Ground-state bootstrap of a soft mode with three components

On the whole of ℝ³, with ħ = 1, H = ½(p_x² + p_y² + p_z²) + V and
  V = (x² + y² + z²) + 0.1(x² + y² + z²)² − 0.25(x²y² + x²z² + y²z²).
Bound the ground energy E₀ on both sides.

Bounds, including derived ones, are rounded outwards (lower ones down, upper ones up). Widths and growth factors come from the printed numbers, and keep two significant digits.

Expanded, V = 0.1x⁴ − 0.05x²y² − 0.05x²z² + 0.1y⁴ − 0.05y²z² + 0.1z⁴ + x² + y² + z². The ground state is invariant under z → −z, y → −y, x → −x, (y, z) → (z, y) and (x, y) → (y, x). The partial derivatives of V are
  V_x = 0.4x³ − 0.1xy² − 0.1xz² + 2x
  V_y = −0.1x²y + 0.4y³ − 0.1yz² + 2y
  V_z = −0.1x²z − 0.1y²z + 0.4z³ + 2z
Stationarity, ⟨[H, O]⟩ = 0, gives
  O = xp_x: ⟨p_x²⟩ = 0.4⟨x⁴⟩ − 0.1⟨x²y²⟩ − 0.1⟨x²z²⟩ + 2⟨x²⟩
So E₀ = ⟨ε⟩, with ε = 0.3x⁴ − 0.15x²y² − 0.15x²z² + 0.3y⁴ − 0.15y²z² + 0.3z⁴ + 2x² + 2y² + 2z².

Every state has ⟨O†O⟩ ≥ 0, and the ground state also has ⟨O†[H, O]⟩ ≥ 0, as O cannot lower its energy. For O = ∂_x + W, with a polynomial W, these are ⟨P⟩ ≥ 0 and ⟨N⟩ ≥ 0, where
  P = xV_x + W² − W_x, N = ½V_xx − 2WV_x + 0.5|∇W|², and likewise in the other variables.

From below:
  O = ∂_x + 1.4x: P₁ = 0.4x⁴ − 0.1x²y² − 0.1x²z² + 3.96x² − 1.4
  O = ∂_y + 1.4y: P₂ = −0.1x²y² + 0.4y⁴ − 0.1y²z² + 3.96y² − 1.4
  O = ∂_z + 1.4z: P₃ = −0.1x²z² − 0.1y²z² + 0.4z⁴ + 3.96z² − 1.4
  ε − 0.51P₁ − 0.51P₂ − 0.51P₃ = 0.096x⁴ − 0.048x²y² − 0.048x²z² + 0.096y⁴ − 0.048y²z² + 0.096z⁴ − 0.0196x² − 0.0196y² − 0.0196z² + 2.142
This equals 2.134 + vᵀGv, where the positive pivots of G's Gaussian elimination show that it is a sum of squares:
  v = (z², y², x², 1), G = [0.096, −0.024, −0.024, −0.0098; −0.024, 0.096, −0.024, −0.0098; −0.024, −0.024, 0.096, −0.0098; −0.0098, −0.0098, −0.0098, 0.008], pivots ≈ 0.096, 0.090, 0.080, 0.0020
Hence E₀ ≥ 2.134.

From above:
  O = ∂_x + 1.5x: N₄ = −1.2x⁴ + 0.3x²y² + 0.3x²z² − 5.4x² − 0.05y² − 0.05z² + 2.125
  O = ∂_y + 1.5y: N₅ = 0.3x²y² − 1.2y⁴ + 0.3y²z² − 0.05x² − 5.4y² − 0.05z² + 2.125
  O = ∂_z + 1.5z: N₆ = 0.3x²z² + 0.3y²z² − 1.2z⁴ − 0.05x² − 0.05y² − 5.4z² + 2.125
  −ε − 0.36N₄ − 0.36N₅ − 0.36N₆ = 0.132x⁴ − 0.066x²y² − 0.066x²z² + 0.132y⁴ − 0.066y²z² + 0.132z⁴ − 0.02x² − 0.02y² − 0.02z² − 2.295
This equals −2.302 + vᵀGv:
  v = (z², y², x², 1), G = [0.132, −0.033, −0.033, −0.01; −0.033, 0.132, −0.033, −0.01; −0.033, −0.033, 0.132, −0.01; −0.01, −0.01, −0.01, 0.007], pivots ≈ 0.13, 0.12, 0.11, 0.0025
Hence E₀ ≤ 2.302.

Give weight 1 to x, y and z and weight 2 to each momentum. Both conditions, for all O up to a total weight, and stationarity, for products of two such O, form a semidefinite program in the moments. Its least and greatest ⟨H⟩ bound E₀, and its duals are checked exactly. The width between the bounds is relative to the zero-point energy, E₀ − min V ≈ 2.21.

constraints | free moments | lower | upper | width | seconds
⟨V⟩ with position moments only | 3 | −0.0001 | none | — | 0.01
weight 2, without ⟨O†[H, O]⟩ ≥ 0 | 3 | 2.139 | none | — | 0.03
weight 2 (13 operators) | 3 | 2.139 | 2.290 | 0.068 | 0.04
weight 3 (32 operators) | 7 | 2.206639 | 2.2085 | 8.4×10⁻⁴ | 0.1
weight 4 (71 operators) | 13 | 2.20669996 | 2.2067036 | 1.6×10⁻⁶ | 0.2
weight 5 (140 operators) | 22 | 2.20670005 | 2.20670006 | 4.5×10⁻⁹ | 0.7

Trial states give E₀ ≤ 2.206753 (Hartree product) and E₀ ≤ 2.20670006 (24 oscillator states a variable). The bootstrap's upper bound passes the first at weight 4.

With constraints left out at weight 3, each bound's distance from the opposite end of the best interval, [2.20670005, 2.20670006], grows by the factor in brackets:

restriction | lower | upper
momenta appear in no product | 2.20621 (×8.0) | 2.290 (×46)
no O above weight 2 mixes variables | 2.2053 (×23) | 2.2095 (×1.6)
⟨O†O⟩ only without momenta | 1.30 (×15000) | 2.290 (×46)
⟨O†[H, O]⟩ ≥ 0 only to weight 2, stationarity kept | 2.139 (×1100) | 2.290 (×46)
⟨O†O⟩ only to weight 2 | 2.139 (×1100) | 2.290 (×46)

The same constraints bound other means. The further columns are uncertified.

mean of | certified at weight 3 | a loose optimum at weight 2, without ⟨O†[H, O]⟩ ≥ 0 | Hartree product state
x² | [0.32775, 0.32863] | 0.3476 | 0.33
x²y² | [0.1081, 0.1122] | 0.12 | 0.11
x⁴ | [0.3154, 0.3229] | 0.1208 | 0.32
p_x² | [0.7616, 0.7629] | 0.72 | 0.76

The loose optimum has ⟨x⁴⟩/⟨x²⟩² = 1.00, as if |x| took a single value, while the true ratio is in [2.920, 3.006]. The covariance of x² and y² is in [0.0001, 0.0048], so they are correlated. The harmonic approximation min V + ½Σω, with min V ≈ 0 and ω ≈ 1.414, 1.414, 1.414, gives 2.121, which is provably too low.